Local energies of the spin-(1, ½) Ising comb with a field along x and a field along z

Each cell n ∈ ℤ has spins aₙ and bₙ of lengths 1 and ½ (ħ = 1), and

H = Σₙ [aᶻₙaᶻₙ₊₁ + 0.5 aᶻₙbᶻₙ − aˣₙ − bˣₙ − 0.5 (aᶻₙ + bᶻₙ)].

Bound the ground-state energy per cell, e, by Barta's inequality with Jastrow functions.

Bounds are rounded outwards (lower ones down, upper ones and ⟨H⟩ up). Gaps come from the printed bounds.

No off-diagonal element in the z basis is positive. The ground state is then nonnegative, so for any ψ > 0, e is an average of the local energy Hψ/ψ per cell over configurations, and at least its minimum. For spins of length s and z component m, put ψ = φ Π √binomial(2s, s + m). A step from m to m ± 1 then contributes s ∓ m in place of a square root. A pattern lists the sites in the order a₁, b₁, a₂, … and repeats. In patterns, +, 0 and − are m = 1, 0 and −1.

For φ = 1 the local energy is −1 on +↑, −1.75 on 0↑, −1.25 on 0↓, −0.5 on −↑, −1.875 on +↑0↑, −2.75 on +↑−↑ and −2.25 on +↑−↓, and a search of all patterns finds nothing lower than −2.75.

For φ = Πₙ u^(bᶻₙ) v^((aᶻₙ)²), lowering aᶻₙ multiplies φ by v^(−2aᶻₙ + 1); lowering bᶻₙ, by u⁻¹ (with the values before the move).

pattern | local energy | at u = 5/4, v = 5/3
+↑ | 0.5 − 0.5u⁻¹ − v⁻¹ | −0.5000
+↓ | 0.5 − v⁻¹ − 0.5u | −0.7250
0↑ | −0.25 − 0.5u⁻¹ − v | −2.3167
0↓ | 0.25 − v − 0.5u | −2.0417
+↑−↑ | −1.25 − 0.5u⁻¹ − v⁻¹ | −2.2500
+↓−↑ | −1.25 − 0.25(u⁻¹ + u) − v⁻¹ | −2.3625

Each piece of the local energy depends on at most three consecutive spins, so a configuration is a path through overlapping words, and the lowest is a cycle. The table shows a few, including the lowest from a search of them all, the pattern +↓−↑, so e ≥ −2.3625.

For φ = Πₙ u^(bᶻₙ) v^((aᶻₙ)²) w^(2 aᶻₙbᶻₙ) t^(2 bᶻₙaᶻₙ₊₁), lowering aᶻₙ multiplies φ by v^(−2aᶻₙ + 1) w^(−2bᶻₙ) t^(−2bᶻₙ₋₁); lowering bᶻₙ, by u⁻¹ w^(−2aᶻₙ) t^(−2aᶻₙ₊₁).

pattern | local energy | at u = 11/7, v = 13/8, w = 13/14, t = 15/14
+↑ | 0.5 − 0.5u⁻¹w⁻²t⁻² − v⁻¹w⁻¹t⁻¹ | −0.4400
+↓ | 0.5 − v⁻¹wt − 0.5uw²t² | −0.8900
0↑ | −0.25 − 0.5(u⁻¹ + vw⁻¹t⁻¹ + vwt) | −2.1932
0↓ | 0.25 − 0.5(vw⁻¹t⁻¹ + vwt + u) | −2.1607
+↑−↑ | −1.25 − 0.25(u⁻¹w⁻²t² + u⁻¹w²t⁻²) − 0.5(v⁻¹w⁻¹t⁻¹ + v⁻¹wt) | −2.1967
+↑−↓ | −0.75 − 0.25(u⁻¹w⁻²t² + uw⁻²t²) − v⁻¹w⁻¹t | −2.1949
+↓−↑ | −1.25 − 0.25(u⁻¹w²t⁻² + uw²t⁻²) − v⁻¹wt⁻¹ | −2.19791
0↑0↓ | −0.25(u⁻¹ + u) − 0.5(vw⁻¹t + vwt⁻¹) | −2.1936

With words of three spins, the search finds no cycle below the pattern +↓−↑, so e ≥ −2.1980.

A matrix-product state of bond dimension 16 gives e ≤ −1.857. Each row below optimizes one factor for every product of z components of its type. Distances count places in the order above. The factors printed above were simplified, so a row of the same type can do better. A gap is the distance to −1.857 as a fraction of |e| ≈ 1.857.

products | factors | e ≥ | gap | some lowest patterns | ⟨H⟩ in ψ | time
one site | 3 | −2.351 | 27% | 0↑, +↓−↑ | −1.417 | 0.01 s
pairs, distance ≤ 1 | 5 | −2.197 | 18% | +↑−↑, +↑−↓, +↓−↑ | −1.467 | 0.01 s
pairs, distance ≤ 2 | 7 | −1.934 | 4.1% | 0↓, +↑−↑, +↓0↑ | −1.762 | 0.02 s
pairs, distance ≤ 3 | 9 | −1.934 | 4.1% | 0↓, +↑−↑, +↑−↓ | −1.761 | 0.03 s
pairs, distance ≤ 4 | 11 | −1.918 | 3.3% | +↑−↑, +↑−↑+↓0↑, +↑−↑+↓−↑ | −1.793 | 0.1 s
pairs, distance ≤ 5 | 13 | −1.914 | 3.1% | +↑−↑, +↑−↑+↓0↓, +↑−↑+↓−↑ | not computed | 0.7 s
degree ≤ 4, distance ≤ 1 | 7 | −2.196 | 18% | 0↑, +↑−↑, +↑−↓ | −1.467 | 0.03 s
degree ≤ 4, distance ≤ 2 | 17 | −1.906 | 2.6% | +↑, 0↑, +↑+↓ | −1.784 | 0.07 s

So local energies and that state give −1.906 ≤ e ≤ −1.857. The lower bound comes from the optimized factors of the row “degree ≤ 4, distance ≤ 2”, by a separate certificate that is not printed. For comparison, locally translation-invariant density matrices on five spins give e ≥ −1.872 (0.2 s), a gap of 0.015, which is 3.3 times narrower than the 0.049 of local energies. Altogether, with those density matrices, −1.872 ≤ e ≤ −1.857.